Delsarte–Yudin and Cohn–Woo three-point bounds for 40 particles on the sphere S⁵ with the Riesz repulsion 1/r⁵

N = 40 classical particles lie on the unit sphere in ℝ⁶, and r is the chord between two. The energy E sums 1/r⁵ over all 780 pairs, and E₀ is its minimum.

Bounds are rounded outwards (lower ones down, upper ones up). The percentages that pairs and triples leave or close come from the printed bounds.

With t = x·y = 1 − r²/2, a pair has f(t) = 1/(2 − 2t)^(5/2). The zonal polynomials of S⁵ are P₁ = t, P₂ = (6t² − 1)/5, P₃ = (8t³ − 3t)/5, P₄ = (80t⁴ − 48t² + 3)/35, P₅ = (24t⁵ − 20t³ + 3t)/7, … By the addition theorem, each structure factor S_k = 1 + (1/20) Σ_pairs P_k(t) is a sum of squares. For h = Σ c_k P_k,
E = 800 c₀ − 20 h(1) + Σ_pairs (f − h) + 20 Σ_(k≥1) c_k S_k,
so E₀ ≥ 800 c₀ − 20 h(1) if h ≤ f and c₁, c₂, … ≥ 0.

Where should h touch f? The uniform moments are ⟨t^j⟩ = 0, 1/6, 0, 1/16, 0, … If S₁ to S_m vanished, a particle's 39 partners would have Σ t^j = 40⟨t^j⟩ − 1 = −1, 17/3, −1, 3/2, −1, … up to j = m. Rule m, the Gauss or Radau quadrature for these sums, puts w partners at each root t of a polynomial. As f's derivatives are nonnegative, its Hermite interpolant there is an h ≤ f. Each has c_k ≥ 0, and proves E₀ ≥ 20 Σ w f. The last column is the rule's own 1 + Σ w P_(m+1)(t), which no real configuration can make negative. All entries are calculated from the unrounded t and w.
m | polynomial | t (w) | f(t) | lower bound | S_(m+1)
1 | 39t + 1 | −1/39 (39) | 0.1659 | 129 | −6.8
2 | (t + 1)(57t − 7) | −1 (5.16), 0.123 (33.84) | 0.03125, 0.2453 | 169.2 | −6.5
3 | 99t² + 15t − 14 | −0.459 (16.95), 0.308 (22.05) | 0.06871, 0.4435 | 218.8 | −1.3
4 | (t + 1)(56t² + t − 7) | −1 (0.9), −0.363 (18.71), 0.345 (19.39) | 0.03125, 0.08157, 0.5086 | 228.33 | 0.26
At m = 5, 104t³ + 120t² − 9t − 15 has a root outside (−1, 1). Rule 4 has S₆ = 3.9, S₇ = −0.039, S₈ = 0.71, S₉ = 0.17, S₁₀ = 2.3. Imposing S_k ≥ 0 up to k = 18 gives 228.36.

For an explicit h of degree 4, round the nodes to −1, −0.35, −0.35, 0.35, 0.35 (doubled where h is tangent). Calculated unrounded and shown to 5 decimals, f's divided differences are
order 0: 0.03125, 0.08348, 0.08348, 0.51897, 0.51897
order 1: 0.08036, 0.1546, 0.62213, 1.99604
order 2: 0.11421, 0.6679, 1.96273
order 3: 0.41014, 1.84976
order 4: 1.06638
h = 0.03125 + 0.08036(t + 1) + 0.11421(t + 1)(t + 0.35) + 0.41014(t + 1)(t + 0.35)² + 1.06638(t + 1)(t + 0.35)²(t − 0.35)
= 0.1561 + 0.39553t + 1.05405t² + 1.84976t³ + 1.06638t⁴
= 0.39843 + 1.08919 P₁ + 1.41157 P₂ + 1.1561 P₃ + 0.46654 P₄.
Here f − h = (t + 1)(t + 0.35)²(t − 0.35)² f⁽⁵⁾(ξ)/120 ≥ 0, h(1) = 4.5218 and E₀ ≥ 228.3.

Could real particles follow rule 4? Call its shells A, B, C. The polynomials ℓ_a = Σ ℓ_ak P_k that are 1 on shell a and 0 on the others are 0.0486 + 0.0208 P₁ + 0.9722 P₂, 0.395 − 1.4534 P₁ − 1.8483 P₂, 0.5564 + 1.4325 P₁ + 0.8761 P₂. Sums of their products would be uniform averages, so a pair in shell c, at t, would carry 40 Σ ℓ_ak ℓ_bk P_k(t)/n_k − ℓ_a(1)δ_bc − ℓ_b(1)δ_ac triangles with the other sides a and b, where n_k = 1, 6, 20 counts harmonics. The table uses the unrounded t and ℓ, and takes each triangle on one of its sides.
ab on c | Gram determinant | count
AA on A | −4 | −0.101
AB on A | −1.857 | 0.283
AC on A | −0.429 | −0.279
BB on A | −0.526 | −1.009
BC on A | −0.0003 | 19.432
CC on A | −0.475 | 0.239
BB on B | 0.51 | 6.659
BC on B | 0.709 | 11.095
CC on B | 0.545 | 7.359
CC on C | 0.725 | 11.283
The count is negative for AA on A, AC on A and BB on A. The count is positive, although a negative determinant forbids the triangle, for AB on A, BC on A and CC on A.

For three distinct particles x, y, z let u = x·y, v = x·z, p = y·z − uv and q = (1 − u²)(1 − v²). The zonal polynomials of the azimuths about x become Q₀ = 1, Q₁ = p, Q₂ = (5p² − q)/4, Q₃ = (7p³ − 3pq)/4, Q₄ = (21p⁴ − 14p²q + q²)/8, Q₅ = (33p⁵ − 30p³q + 5pq²)/8, … Averaged over triples, M_k[i, j] = 38⟨u^i v^j Q_k⟩ + ⟨u^(i+j) (1 − u²)^k⟩ is positive semidefinite, by the same addition theorem, and the Gram determinant requires q ≥ p². A semidefinite program adds this up to total degree D, and interval arithmetic verifies its bound.
D | moments | nearest shells t (w) with w > 0.06, uncertified | lower bound | seconds
8 | 40 | −1 (0.6), −0.93 (0.4), −0.36 (18.7), 0.35 (19.3) | 228.61 | 0.3
10 | 66 | −1 (0.8), −0.82 (0.2), −0.39 (8.3), −0.33 (10.4), 0.35 (19.2) | 228.93 | 0.9
12 | 101 | …, −0.69 (0.2), −0.5 (1.1), −0.35 (17.5), 0.06 (0.2), 0.35 (19.1) | 229.07 | 2.2
14 | 146 | …, −0.63 (0.5), −0.35 (18), −0.18 (0.4), 0.15 (0.4), 0.35 (18.9) | 229.16 | 21
16 | 203 | …, −0.39 (9.6), −0.31 (8.1), 0.02 (1.4), 0.35 (11.8), 0.37 (6.6) | 229.90 | 26

The best of 1000 numerical descents has, numerically, 7 kinds of site, with t from −1 to 0.449. Its verified energy gives 229.90 ≤ E₀ ≤ 232.54. Pairs alone leave 1.8% of the upper bound. Triples close 6.0% of that at D = 8, 13.6% at D = 10, 17.0% at D = 12, 19.1% at D = 14 and 36.8% at D = 16, leaving 1.1%.

At D = 16 the gain over pairs (uncertified) falls to 94% without M₀, 55% without M₁, 75% without M₂ and 57% without M₃. It stays above 95% without any one of q ≥ p², M₄ and M₅. These tests don't cover the other constraints. S₁ to S₈ are 0, 0.00098, 0, 0.044, 0.36, 3.6, 0.14, 0.81 in the relaxed optimum (where 0 means under 10⁻⁴) and 0.00015, 0.0046, 0.039, 0.093, 0.33, 3.4, 0.19, 0.83 in the trial. On the trial, the certificate's slack comes from penalized triangles (30%), M₂ (22%), M₁ (15%), M₃ (15%), M₇ (12%), M₀ (6%) and smaller terms (under 1%). No pair's slack can exceed the gap, so interval bounds on it show that a ground state has every r ≥ 0.53.